21 free fermions in a polyomino of 16 squares

· A B C D
E F G H ·
I J K L ·
M N O P ·

A to P are unit squares. Spinless fermions fill the lowest 21 levels λₙ of the continuum −∇² in their union, which has hard walls. Bound each level and the total energy. Which level is sin πx sin πy?

Bounds are rounded outwards (lower ones down, upper ones up). Gaps and percentages come from the printed bounds.

With area 16, the Li–Yau bound on the sum is 2π×21²/16 ≥ 173.1. Cutting the region into rectangles, and freeing each side that isn't entirely wall, lowers every level. A rectangle's levels are π² times the sum of (half-waves/length)² along x and y:

piece | size | hard on | levels/π²
ABCD | 4×1 | left, right, top | (1/4)² + (1/2)² = 5/16; (1/2)² + (1/2)² = 1/2; (3/4)² + (1/2)² = 13/16; 1 + (1/2)² = 5/4; (5/4)² + (1/2)² = 29/16; too high: (1/4)² + (3/2)² = 37/16
EFGHIJKLMNOP | 4×3 | left, right, bottom | (1/4)² + (1/6)² = 13/144; (1/2)² + (1/6)² = 5/18; (1/4)² + (1/2)² = 5/16; (1/2)² + (1/2)² = 1/2; (3/4)² + (1/6)² = 85/144; (1/4)² + (5/6)² = 109/144; (3/4)² + (1/2)² = 13/16; (1/2)² + (5/6)² = 17/18; 1 + (1/6)² = 37/36; 1 + (1/2)² = 5/4; (3/4)² + (5/6)² = 181/144; (1/4)² + (7/6)² = 205/144; (5/4)² + (1/6)² = 229/144; (1/2)² + (7/6)² = 29/18; 1 + (5/6)² = 61/36; (5/4)² + (1/2)² = 29/16; too high: (3/4)² + (7/6)² = 277/144

Hard partitions raise every level:

piece | size | levels/π²
ABCD | 4×1 | (1/4)² + 1 = 17/16; (1/2)² + 1 = 5/4; (3/4)² + 1 = 25/16; 1 + 1 = 2; too high: (5/4)² + 1 = 41/16
EFGHIJKLMNOP | 4×3 | (1/4)² + (1/3)² = 25/144; (1/2)² + (1/3)² = 13/36; (1/4)² + (2/3)² = 73/144; (3/4)² + (1/3)² = 97/144; (1/2)² + (2/3)² = 25/36; (3/4)² + (2/3)² = 145/144; (1/4)² + 1 = 17/16; 1 + (1/3)² = 10/9; (1/2)² + 1 = 5/4; 1 + (2/3)² = 13/9; (3/4)² + 1 = 25/16; (5/4)² + (1/3)² = 241/144; (1/4)² + (4/3)² = 265/144; 1 + 1 = 2; (5/4)² + (2/3)² = 289/144; (1/2)² + (4/3)² = 73/36; (3/4)² + (4/3)² = 337/144; too high: (3/2)² + (1/3)² = 85/36

Crouzeix–Raviart levels μₙ on triangles of diameter at most h give 1/λₙ ≤ 1/μₙ + (0.1893h)² (Liu). This proves λ₂₃ ≥ 22.8, which lets the Lehmann–Goerisch method turn 22 piecewise polynomial Ritz functions into lower bounds. Level by level, there are four lower bounds and two upper ones:

n | ≥ cut | ≥ enclosing 5×4 box | ≥ Liu | ≥ Lehmann | ≤ Ritz | ≤ partitioned
1 | 0.89 | 1.01 | 1.34 | 1.34684 | 1.34685 | 1.72
2 | 2.74 | 2.19 | 3.05 | 3.06383 | 3.06384 | 3.57
3 | 3.08 | 2.86 | 3.56 | 3.57862 | 3.57863 | 5.01
4 | 3.08 | 4.04 | 5.33 | 5.37626 | 5.37628 | 6.65
5 | 4.93 | 4.16 | 6.23 | 6.26480 | 6.26481 | 6.86
6 | 4.93 | 5.94 | 6.74 | 6.79335 | 6.79336 | 9.94
7 | 5.82 | 6.02 | 7.73 | 7.81031 | 7.81033 | 10.49
8 | 7.47 | 6.93 | 9.85 | 9.95766 | 9.95770 | 10.49
9 | 8.01 | 7.13 | 10.25 | 10.36391 | 10.36396 | 10.97
10 | 8.01 | 8.78 | 10.62 | 10.71260 | 10.71265 | 12.34
11 | 9.32 | 9.10 | 11.15 | 11.28186 | 11.28192 | 12.34
12 | 10.14 | 10.26 | 12.71 | 12.86287 | 12.86293 | 14.26
13 | 12.33 | 10.48 | 13.50 | 13.69300 | 13.69307 | 15.43
14 | 12.33 | 11.44 | 14.71 | 14.92974 | 14.92984 | 15.43
15 | 12.40 | 11.86 | 15.84 | 16.05598 | 16.05632 | 16.52
16 | 14.05 | 12.33 | 16.13 | 16.33244 | 16.33297 | 18.17
17 | 15.69 | 13.42 | 16.40 | 16.63743 | 16.63778 | 19.74
18 | 15.90 | 14.82 | 18.08 | 18.39742 | 18.39833 | 19.74
19 | 16.72 | 15.42 | 18.74 | 19.05179 | 19.05289 | 19.81
20 | 17.88 | 15.81 | 19.35 | 19.73916 | 19.73922 | 20.02
21 | 17.88 | 16.18 | 20.68 | 21.09486 | 21.09747 | 23.10

Below, bracketing sums the cut and partitioned columns, and the finer Liu row and the last row sum theirs. The other rows are separate runs. Rows with a polynomial degree use Lehmann–Goerisch and Ritz, on meshes that are plain or graded towards the re-entrant corners. Liu's totals are compared with the last upper bound.

method | size | total ≥ | total ≤ | gap/upper | time
bracketing | 2 and 2 pieces | 203 | 273 | 26% | –
Liu, h = 0.50 | 366 edges | 202.4 | – | 18% | 60 ms
Liu, h = 0.13 | 6072 edges | 241.9 | – | 1.4% | 1.0 s
degree 2 | 111 functions | no bound, as Ritz value 22 is 24.37 | 263.2 | – | 10 ms
degree 3 | 262 functions | 237.2 | 246.5 | 3.8% | 40 ms
degree 3, graded | 466 functions | 240.2 | 246.2 | 2.4% | 70 ms
degree 5, graded | 1916 functions | 245.3447 | 245.3512 | 0.0026% | 0.2 s

The function sin πx sin πy vanishes on every grid line, so 2π² = 19.739… is an exact level. Only the enclosure of λ₂₀ contains it, so it is that level, and simple. It has 16 nodal domains, where Courant's theorem allows 20.